A strict-correlation bound on the ground state of seven electrons hopping on 8 sites of a triangular lattice

A finite lattice model has seven spin-½ electrons, at most two per site. Along two unit vectors at 60°, the sites are A (1,0), B (3,0), C (1,1), D (2,1), E (1,2), F (0,3), G (1,3), H (1,4):

  A   B
   C D
    E
   F G
      H

The Coulomb pair energy 120/r is rounded to w = 120, 69, 60, 45, 40, 35, 30 at squared distances r² = 1, 3, 4, 7, 9, 12, 16. A pair on one site has w = 360. An attraction −w to each of E and H (−360 on the site itself) gives the rounded site energies v = A −90, B −95, C −160, D −165, E −420, F −189, G −240, H −420. With n_i counting the particles on site i, the Hamiltonian is Ĥ = T + Σ v_i n_i + W, where W is the total repulsion and T hops with amplitude −t = −50 along the bonds AC, BD, CD, CE, DE, EF, EG, FG, GH. E₀ is its lowest eigenvalue.

Bounds are rounded outwards (lower ones down, upper ones up). Gaps come from the printed numbers.

The pair energies are
    A   B   C   D   E   F   G   H
A 360  60 120  69  60  45  40  30
B     360  69 120  60  40  45  35
C         360 120 120  69  60  40
D             360 120  60  69  45
E                 360 120 120  60
F                     360 120  69
G                         360 120
H                             360

Upper bounds. Without hopping, the best configuration (list of occupied sites) is ABDEFHH, with repulsion 1592 and site energy −1799, so E₀ ≤ −207. A trial vector from diagonalizing 3920 states of least |S_z| gives E₀ ≤ −481.76, with ⟨n⟩ = A 0.92, B 0.92, C 0.49, D 0.48, E 1.19, F 0.72, G 0.40, H 1.86 (rounding makes them total 6.98). Gaps are relative to the 274.76 that hopping gains.

Lower bounds. For any potential u, Ĥ = (T + Σ (v_i + u_i) n_i) + (W − Σ u_i n_i). The first part describes free fermions, and is at least the sum of its lowest filled levels, which are rounded down here. The second is classical, and is at least its minimum over the 1016 configurations.
1. Take u = 0. The filled levels sum to −2·469.35 − 2·427.94 − 2·248.84 − 201.05 = −2493.31. The classical minimum is 1445, at ABCDFGH. So E₀ ≥ −1048.31 (gap 206%).
2. Take u = −v, which leaves bare hopping. The filled levels sum to −2·137.11 − 2·75.67 − 2·30.91 − 12.96 = −500.34. The classical minimum is 1592 − 1799 = −207, at ABDEFHH. So E₀ ≥ −707.34 (gap 82%).
3. Take the mean field of the trial occupations, Σ_{j≠i} w_ij ⟨n_j⟩ + 180⟨n_i⟩, rounded and shifted: u = (0, 8, 123, 128, 199, 102, 177, 117). The filled levels sum to −2·316.67 − 2·276.25 − 2·133.11 − 109.00 = −1561.06. The classical minimum is 1502 − 726 = 776, at ABCEFGH (tied with ABDEFGH). So E₀ ≥ −785.06 (gap 110%).
4. Maximize over u, which is Kohn–Sham theory with the strictly correlated functional, and round: u = (0, 5, 139, 142, 330, 117, 213, 299). The filled levels sum to −2·198.64 − 2·142.51 − 2·113.05 − 108.34 = −1016.74. The classical minimum is 1502 − 1103 = 399, at ABCEFGH (tied with ABCEGHH). So E₀ ≥ −617.74 (gap 49%).

Before u is rounded, mixtures of the free ground states and of the classical minima share one density, A 1.00, B 1.00, C 0.50, D 0.50, E 1.00, F 0.72, G 0.50, H 1.79 (uncertified; rounding makes them total 7.01). The determinant of the filled levels is itself a trial state, with energy at most −358.7. The gap of 135.98 has two sources: the trial vector lies 61.77 above step 4's sum of levels and 74.21 above its classical minimum. Eight of the vector's likeliest configurations are
configuration | repulsion W | Σu | W − Σu above its minimum | probability
ABCEFHH | 1591 | 1189 | 3 | 0.146
ABDEFHH | 1592 | 1192 | 1 | 0.146
ABEEFHH | 1853 | 1380 | 74 | 0.091
ABCEGHH | 1684 | 1285 | 0 | 0.057
ABDEGHH | 1703 | 1288 | 16 | 0.050
ABCEEHH | 1899 | 1402 | 98 | 0.036
ABDEEHH | 1909 | 1405 | 105 | 0.034
ABCEFGH | 1502 | 1103 | 0 | 0.032

Changing the hopping, with u optimized anew and each gap relative to that hopping's gain:
t | E₀ ≥, with u = 0 | E₀ ≥, best u | E₀ ≤ | gap
2 | −904.2 | −218.63 | −209.84 | 310%
8 | −906.5 | −261.25 | −229.68 | 139%
20 | −921.7 | −357.12 | −285.38 | 92%
50 | −1048.4 | −617.74 | −481.76 | 49%
80 | −1233.1 | −886.60 | −720.39 | 32%
200 | −2284.9 | −2021.79 | −1798.32 | 14%